Stability against breakup of K⁺ K⁺ p̄ μ⁻

Four point charges move in continuous three-dimensional space, with H = Σ pᵢ²/2mᵢ + Σᵢ<ⱼ qᵢqⱼ/rᵢⱼ and ħ = 1. Particles 1 to 4 are p̄, K⁺, K⁺, μ⁻, with charges −1, +1, +1, −1 and masses 8.88, 4.672, 4.672, 1 in muon masses, so that energies are in muonic hartree. Only Coulomb forces act, and nothing decays. E is the bottom of the spectrum, at zero total momentum, with identical particles symmetric in space. Labels such as 12 name groups of particles. Is there a bound state, and by how much?

All bounds are rounded outwards (lower ones down, upper ones up), with T and the required −V rounded up. Percentages come from the printed numbers and, except the first trial function's, are rounded down.

By the HVZ theorem the continuum starts at the lowest breakup into two fragments. A trial energy proves binding only against lower bounds on those. A fragment with no attraction counts as 0, and a pair with attraction −g/r and ν = 1/mᵢ + 1/mⱼ has −g²/(2ν). Triples are bounded below by a verified local energy (Barta) or by their pairs. Upper bounds come from Gaussians or from their own breakups. Rounded outwards:
12 (p̄ K⁺), 13: g = 1, ν = 1/8.88 + 1/4.672, energy [−1.53068, −1.53067]
24 (K⁺ μ⁻), 34: g = 1, ν = 1/4.672 + 1, energy [−0.41185, −0.41184]
123 (p̄ K⁺ K⁺): [−1.61144, −1.59975], at least 4.5% below its pair 12
124 (p̄ K⁺ μ⁻), 134: [−1.53364, −1.53067], not shown to be below its pair 12
234 (K⁺ K⁺ μ⁻): [−0.44648, −0.44471], at least 7.9% below its pair 24

The breakups, up to symmetry, are:
fragments | their charges | energy
12 + 34 | 0, 0 | [−1.94253, −1.94251]
123 + 4 | +1, −1 | [−1.61144, −1.59975]
124 + 3 | −1, +1 | [−1.53364, −1.53067]
234 + 1 | +1, −1 | [−0.44648, −0.44471]
14 + 23 | −2, +2 | 0
The lowest is 12 + 34.

A first trial function is exp(−Σ aᵢⱼrᵢⱼ²), with a₁₂ = a₁₃ = 1.1, a₂₄ = a₃₄ = 0.089 and the rest zero. Its kinetic energy is (3/2)Σaν ≈ (3/2)(2 × 1.1 × 0.3267 + 2 × 0.089 × 1.214) ≈ 1.402. Each ⟨1/r⟩ is √(8/(πΩ)), where Ω is the pair's resistance in a network of conductances aᵢⱼ: Ω₁₂ = Ω₁₃ = 0.8751, Ω₁₄ = 6.073, Ω₂₃ = 1.682, Ω₂₄ = Ω₃₄ = 6.038. The potential energy is −2 × 1.706 + 0.6475 + 1.230 − 2 × 0.6494 ≈ −2.833. The total, about −1.431, is 26% short of −1.94253.

Sums of such Gaussians, symmetrized and with every aᵢⱼ locally optimized as a random search adds terms, under a growing cap on their widths, give in ball arithmetic the upper bounds U. Margins are relative, and rounded down.
Gaussians | U | margin below −1.94253 | seconds
1 | −1.687 | −13.2% | 0.04
3 | −1.910 | −1.68% | 0.1
8 | −1.986 | 2.23% | 0.6
20 | −2.01056 | 3.50% | 1.9
60 | −2.01620 | 3.79% | 5.3
200 | −2.01662 | 3.81% | 20

U first passes −1.94253 with eight Gaussians. The system is bound, by at least 0.0740. A separate splitting of H into triples gives E ≥ −2.2624, so the binding energy is at most 0.320.

In the last trial state (⟨1/r⟩ is rounded so as to raise the energy, and ⟨r⟩ is uncertified):
pairs | qᵢqⱼ | ⟨1/r⟩ | ⟨r⟩ | ⟨r⟩ of the pair alone
12, 13 | −1 | 2.0952 | 0.886 | 0.490
14 | +1 | 0.64333 | 2.10 | –
23 | +1 | 0.97506 | 1.38 | –
24, 34 | −1 | 0.73058 | 1.98 | 1.82
Its potential energy is thus V ≤ −4.0331, and its kinetic energy is found to be T ≤ 4.9066/m₁ + 2.6196/m₂ + 2.6196/m₃ + 0.34271/m₄. For other masses the same state, best dilated, gives E ≤ −V²/(4T). That proves binding if it's below each breakup whose fragments don't have opposite charges, since a 1/r tail binds any that do. For example:
change | T | E ≤ | those breakups ≥ | verdict
m₁ × 0.8 | 2.1548 | −1.8871 | −1.8211 (12 + 34) | bound
m₁ × 1.25 | 1.9062 | −2.1332 | −2.0559 (12 + 34) | bound
m₂ × 0.8 | 2.1569 | −1.8853 | −1.9252 (13 + 24) | undecided
m₂ × 1.25 | 1.9046 | −2.1350 | −2.1734 (12 + 34) | undecided
m₄ × 0.8 | 2.1024 | −1.9342 | −1.8722 (12 + 34) | bound
m₄ × 1.25 | 1.9482 | −2.0872 | −2.0238 (12 + 34) | bound
m₂ and m₃ × 0.8 | 2.2971 | −1.7702 | −1.7097 (12 + 34) | bound
m₂ and m₃ × 1.25 | 1.7924 | −2.2687 | −2.1885 (12 + 34) | bound
At the original masses it's enough that −V ≥ 3.9586 > √(4 × 2.0167 × 1.94253). The repulsions add up to at most 1.619 and can only raise thresholds, so they could all be 4.6% stronger.

Suppose that only one level of the trial state's symmetry lay below ρ = −1.94253, which isn't proved. With the state's variance of 0.0905 and ρ − U ≥ 0.0740, Temple's inequality would give E ≥ −2.016620 − 0.0905/0.0740 ≥ −3.24, no better than −2.2624. A further calculation, which weights the residual by the inverse kinetic energy (Lehmann and Goerisch), would give −2.017484. Without the hypothesis, this shows only that some level lies between that value and ρ.